Sums of squares for a spin-½ chain with XXZ and X terms

Each site n ∈ ℤ has a spin ½, with Pauli matrices Xₙ, Yₙ, Zₙ, and

H = Σₙ [−XₙXₙ₊₁Zₙ₊₂ − 0.5 Xₙ].

Bound the ground-state energy per site, e, by writing H as a constant plus squares.

Bounds are rounded outwards (lower ones down, upper ones up), but values after ≈ are rounded to the nearest. Gaps come from the printed numbers.

Term by term, e ≥ −1.5. Anticommuting terms do better, with a term shared among its translates where that helps: (−(1/3)X₁X₂Z₃ − (1/3)X₂X₃Z₄ − (1/3)X₃X₄Z₅)² = 1/3, which leaves −0.5X₁, so e ≥ −0.5 − √(1/3) ≥ −1.078.

A square A†A has a nonnegative mean, and a Pauli string's lies in [−1, 1]. Write ≃ for equality once summed over translates.
A = 8 − 4X₃ − X₂Z₃ − X₁Z₃ − 3X₁X₂Z₃ − 2X₂X₃Z₄ − 2X₃X₄Z₅ has A†A = 99 + 6X₁ + 6X₂ − 64X₃ + 2X₁X₂ − 16X₂Z₃ + 16X₄Z₅ − 16X₁Z₃ + 16X₂Z₄ − 48X₁X₂Z₃ − 32X₂X₃Z₄ − 32X₃X₄Z₅ ≃ 99 − 52X₁ + 2X₁X₂ − 112X₁X₂Z₃.
The summand of H is then ≃ (1/112) A†A − 99/112 − (1/28) X₁ − (1/56) X₁X₂, so e ≥ −99/112 − 1/28 − 1/56 = −15/16 ≈ −0.9375.

A better choice:
B = 12 − 6X₃ − 3X₂Z₃ − 4X₁X₂Z₃ − 3X₂X₃Z₄ − 3X₃X₄Z₅ has B†B = 223 + 24X₁ − 144X₃ − 72X₂Z₃ + 36X₄Z₅ + 36X₂Z₄ − 96X₁X₂Z₃ − 72X₂X₃Z₄ − 72X₃X₄Z₅ ≃ 223 − 120X₁ − 36X₁Z₂ + 36X₁Z₃ − 240X₁X₂Z₃.
C = 12 − 6X₃ − 3X₁Z₃ − 4X₁X₂Z₃ − 3X₂X₃Z₄ − 3X₃X₄Z₅ has C†C = 223 + 24X₂ − 144X₃ + 36X₄Z₅ − 72X₁Z₃ + 36X₂Z₄ − 96X₁X₂Z₃ − 72X₂X₃Z₄ − 72X₃X₄Z₅ ≃ 223 − 120X₁ + 36X₁Z₂ − 36X₁Z₃ − 240X₁X₂Z₃.
The summand of H is then ≃ (1/480) B†B + (1/480) C†C − 223/240, so e ≥ −223/240 ≈ −0.9292.

Matrix-product states of bond dimension χ give e ≤ −0.853 (χ = 2), −0.8729 (χ = 4) and −0.8732 (χ = 8 to 32). From its unrounded means, the best has ⟨B†B⟩ = 13.65 and ⟨C†C⟩ = 13.2. With their weights these contribute 0.0284 + 0.0275 = 0.0559, which up to rounding is its excess over −223/240. The best product state found has −0.8082, which puts the correlation energy at about 0.0650. Gaps to −0.8732 below are fractions of that.

A semidefinite program finds the best squares built from all strings, of limited length, in a window of sites, with leftover terms of H bounded by their size:

most factors | most sites spanned | window | strings | e ≥ | gap | time
1 | 1 | 4 | 13 | −1.5 | 964% | 0.02 s
1 | 1 | 12 | 37 | −1.5 | 964% | 0.03 s
2 | 2 | 4 | 40 | −0.956 | 127% | 0.04 s
2 | 2 | 10 | 112 | −0.937 | 98% | 0.4 s
2 | 3 | 6 | 100 | −0.885 | 18% | 0.3 s
3 | 3 | 4 | 112 | −0.953 | 123% | 0.2 s
3 | 3 | 6 | 208 | −0.8784 | 8.0% | 3 s
2 | 3 | 10 | 184 | −0.8808 | 12% | 2 s

So −0.8784 ≤ e ≤ −0.8732. The lower bound comes from the row (3, 3, 6), by a separate certificate that is not printed. The row (2, 3, 6) falls from −0.885 to −0.907 when the squares may not use XₙZₙ₊₁ anywhere, −0.900 without XₙZₙ₊₂, −0.899 without Xₙ, −0.895 without XₙYₙ₊₂, −0.890 without YₙZₙ₊₁, −0.889 without XₙYₙ₊₁, −0.888 without XₙXₙ₊₁ and −0.886 without Zₙ. Other strings, which it uses no more than these, were not tested.

uncertified mean | best row's optimum | trial state
XₙXₙ₊₁Zₙ₊₂ | 0.481 | 0.467
Xₙ | 0.795 | 0.813
XₙZₙ₊₁ | 0.444 | 0.451
XₙZₙ₊₂ | 0.463 | 0.457